Exactly solvable pieces for the SU(3) Heisenberg model on a modulated face-centred cubic lattice, J = (1/3, 2/3, 1)

SU(3) spins, each with three colours, sit on an infinite face-centred cubic lattice with a periodic pattern of couplings. Its 3D cell has one site (A), and A(1,−1,0) is A shifted by (1,−1,0) cells. Each cell's six bonds form three symmetry classes:
class 1, J₁ = 1/3: A–A(1,−1,0) (making chains)
class 2, J₂ = 2/3: A–A(1,0,0), A–A(0,1,0), A–A(1,0,1), A–A(0,1,1) (making a connected net)
class 3, J₃ = 1: A–A(0,0,1) (making chains)
H = Σ J Pᵢⱼ counts each bond once, and Pᵢⱼ swaps two sites' colours. Bound the ground-state energy per site, e.

Decimal bounds are rounded outwards (lower ones down, upper ones up). Gaps and percentages come from the printed numbers.

Let pₖ be the mean of ⟨P⟩ over class k. The classes have 1, 4 and 1 bonds per site, so e = (1/3)p₁ + (8/3)p₂ + p₃. An operator inequality on a small piece, averaged over its symmetry copies, constrains p₁, p₂ and p₃ in any state. Minimizing e under such constraints gives a lower bound. A piece's sites are numbered as listed. The sum C of all swaps within a set equals Σ (column − row) over the boxes of its Young diagram, which has at most three rows, and subsets' diagrams combine by the Littlewood–Richardson rule. Diagrams are given by row lengths, in the order of the C terms.

Single bonds allow −1 ≤ p₁, p₂, p₃ ≤ 1, so e ≥ −4, with the optimum p = (−1, −1, −1).

Stars.
(a) On the four-arm star {A, A(0,0,1), A(0,0,−1), A(1,−1,0), A(−1,1,0)}, P₁₂+P₁₃+P₁₄+P₁₅ = C(1…5) − C(2…5) has minimum −2, at [2,2,1] [2,2] (C = −2, 0) and [3,1,1] [3,1] (C = 0, 2), and next −1, at [4,1] [4] (C = 5, 6). Its bonds 1–4, 1–5 (class 1) and 1–2, 1–3 (class 3) give 2p₁ + 2p₃ ≥ −2, which the last optimum's −4 violates.
(b) On the ten-arm star {A, A(1,0,0), A(−1,0,0), A(0,1,0), A(0,−1,0), A(0,0,1), A(0,0,−1), A(1,0,1), A(−1,0,−1), A(0,1,1), A(0,−1,−1)}, P₁₂+P₁₃+P₁₄+P₁₅+P₁₆+P₁₇+P₁₈+P₁₉+P₁,₁₀+P₁,₁₁ = C(1…11) − C(2…11) has minimum −2, at [5,5,1] [5,5] (C = 13, 15), [6,4,1] [6,4] (C = 15, 17), [7,3,1] [7,3] (C = 19, 21) and others, and next −1. Its bonds 1–2, 1–3, 1–4, 1–5, 1–8, 1–9, 1–10, 1–11 (class 2) and 1–6, 1–7 (class 3) give 8p₂ + 2p₃ ≥ −2, which the last optimum's −10 violates.
By (a) and (b), e = (1/6)(2p₁ + 2p₃) + (1/3)(8p₂ + 2p₃) ≥ −1/3 − 2/3 = −1, now at p = (0, 0, −1).

Simplices.
(c) On the tetrahedron {A, A(−1,0,0), A(0,−1,0), A(0,0,1)}, P₁₂+P₁₃+P₁₄+P₂₃+P₂₄+P₃₄ = C(1…4) has minimum −2, at [2,1,1], and next 0, at [2,2]. Its bonds 2–3 (class 1), 1–2, 1–3, 2–4, 3–4 (class 2) and 1–4 (class 3) give p₁ + 4p₂ + p₃ ≥ −2, which the last optimum's −1 satisfies.
They gain nothing, as p = (0, 0, −1) still satisfies all 3 inequalities kept for these pieces. The others are p₁ + 2p₂ ≥ −3, from equal weights on the triangle {A, A(1,0,0), A(0,1,0)}; and 2p₂ + p₃ ≥ −3, from equal weights on the triangle {A, A(0,−1,0), A(0,0,1)}.

Complete multipartite pieces.
(d) On the square {A, A(1,0,0), A(0,0,−1), A(1,0,1)} (opposite corners first), P₁₃+P₁₄+P₂₃+P₂₄ = C(1…4) − C(3,4) − C(1,2) has minimum −2, at [2,1,1] [2] [1,1] (C = −2, 1, −1) and [2,2] [2] [2] (C = 0, 1, 1), up to swapping like groups of sites, and next 0, for example at [2,1,1] [1,1] [1,1] (C = −2, −1, −1). Its bonds 1–4, 2–3 (class 2) and 1–3, 2–4 (class 3) give 2p₂ + 2p₃ ≥ −2, which the last optimum's −2 just meets.
They gain nothing, as p = (0, 0, −1) still satisfies all 12 inequalities kept for these pieces. The others aren't listed here.

Pieces with weighted inner bonds gain nothing, as p = (0, 0, −1) still satisfies all 145 inequalities kept for these pieces, which aren't listed here.

Trial states give upper bounds.
A group of n sites, antisymmetrized in n colours, has P = −1 inside. Between groups of n and m sites with s colours in common, ⟨P⟩ = s/(nm).
Colour {A, A(0,0,−1)} with 1,2 and {A(0,0,1)} with 3, and repeat by (1,1,1), (1,0,−1) and (1,−1,0). Then p₁ = (2 × 1/2 + 1)/3 = 2/3, p₂ = (8 × 0 + 4 × 1/2)/12 = 1/6 and p₃ = (−1 + 2 × 0)/3 = −1/3, so e ≤ 1/3 < 0.3334.
Colour {A, A(−1,0,0), A(0,0,1)} with 1,2,3, and repeat by (1,1,1), (1,0,−1) and (1,−1,0). Then p₁ = 1/3, p₂ = (2 × (−1) + 10 × 1/3)/12 = 1/9 and p₃ = (−1 + 2 × 1/3)/3 = −1/9, so e ≤ 8/27 < 0.2963.
Random colours have e = 4/3, and the second state gains 28/27 on that.

Each row keeps the pieces above it, except in the last column. Gaps run from the exact fractions above to the 8/27 of the second state, relative to that gain.
pieces added | inequalities kept for these pieces (the strongest for each left side) | e ≥ | gap | e ≥ from these and single bonds
single bonds | 6 | −4.0000 | 414% | −4.0000
stars | 21 | −1.0000 | 125% | −1.0000
simplices | 3 | −1.0000 | 125% | −2.0000
complete multipartite pieces | 12 | −1.0000 | 125% | −1.5000
pieces with weighted inner bonds | 145 | −1.0000 | 125% | −1.2858
The last column also rests on:
  2p₁ + 5p₂ + 2p₃ ≥ −3, from equal weights on the complete multipartite graph of 1 + 1 + 4 sites {A, A(1,0,0), A(0,1,0), A(0,0,−1), A(1,−1,0), A(1,0,1)}
  8p₂ + p₃ ≥ −3, from equal weights on the complete multipartite graph of 1 + 1 + 4 sites {A, A(0,0,1), A(−1,0,0), A(0,−1,0), A(1,0,1), A(0,1,1)}
  2p₁ + 10p₂ + 6p₃ ≥ −6, from weights 3 (1–2, 1–3, 1–4, 1–5) and 2 (3–4, 3–5, 4–5) on the 5-site piece {A, A(0,0,1), A(1,0,0), A(0,1,0), A(0,0,−1)}
  2p₁ + 16p₂ + 4p₃ ≥ −6, from weights 4 (1–2), 2 (1–3, 1–4, 1–5, 1–6, 2–3, 2–4, 2–5, 2–6) and 1 (3–4, 5–6) on the 6-site piece {A, A(0,0,1), A(−1,0,0), A(0,−1,0), A(1,0,1), A(0,1,1)}
  for simplices, e = (1/3)(−p₁) + (1/3)p₃ + (2/3)(p₁ + 4p₂ + p₃) ≥ −1/3 − 1/3 − 4/3 = −2
  for complete multipartite pieces, e = (1/4)(2p₂ + 2p₃) + (1/6)(2p₁ + 5p₂ + 2p₃) + (1/6)(8p₂ + p₃) ≥ −1/2 − 1/2 − 1/2 = −3/2
  for pieces with weighted inner bonds, e = (1/14)(−p₁) + (2/21)(2p₁ + 10p₂ + 6p₃) + (3/28)(2p₁ + 16p₂ + 4p₃) ≥ −1/14 − 4/7 − 9/14 = −9/7
Of the inequalities kept in all rows together, 171 aren't printed above, as no bound in the table needs them.

So −1.0000 ≤ e ≤ 0.2963. The second state leaves slack 22/9 in (a) and 8/3 in (b). Multiplied by 1/6 and 1/3, that is 31% and 69% of the gap of 35/27. With e ≤ 8/27, single bonds and the lettered inequalities force −0.500 ≤ p₂ ≤ 0.487.

With unweighted pieces alone, the bound depends on the number of colours as follows:
colours | inequalities that decide | e ≥
2 | p₁ + 2p₂ ≥ 0 (triangle); 2p₂ + p₃ ≥ 0 (triangle) | 0
3 | 2p₁ + 2p₃ ≥ −2 (four-arm star); 8p₂ + 2p₃ ≥ −2 (ten-arm star) | −1
4 | p₃ ≥ −1 (bond); 8p₂ + 2p₃ ≥ −3 (ten-arm star); 2p₁ + 8p₂ + 2p₃ ≥ −3 (twelve-arm star) | −4/3
5 | p₃ ≥ −1 (bond); 8p₂ + 2p₃ ≥ −4 (ten-arm star); 2p₁ + 8p₂ + 2p₃ ≥ −4 (twelve-arm star) | −5/3
6 | p₃ ≥ −1 (bond); 8p₂ + 2p₃ ≥ −5 (ten-arm star); 2p₁ + 8p₂ + 2p₃ ≥ −5 (twelve-arm star) | −2
8 | p₃ ≥ −1 (bond); 8p₂ + 2p₃ ≥ −7 (ten-arm star); 2p₁ + 8p₂ + 2p₃ ≥ −7 (twelve-arm star) | −8/3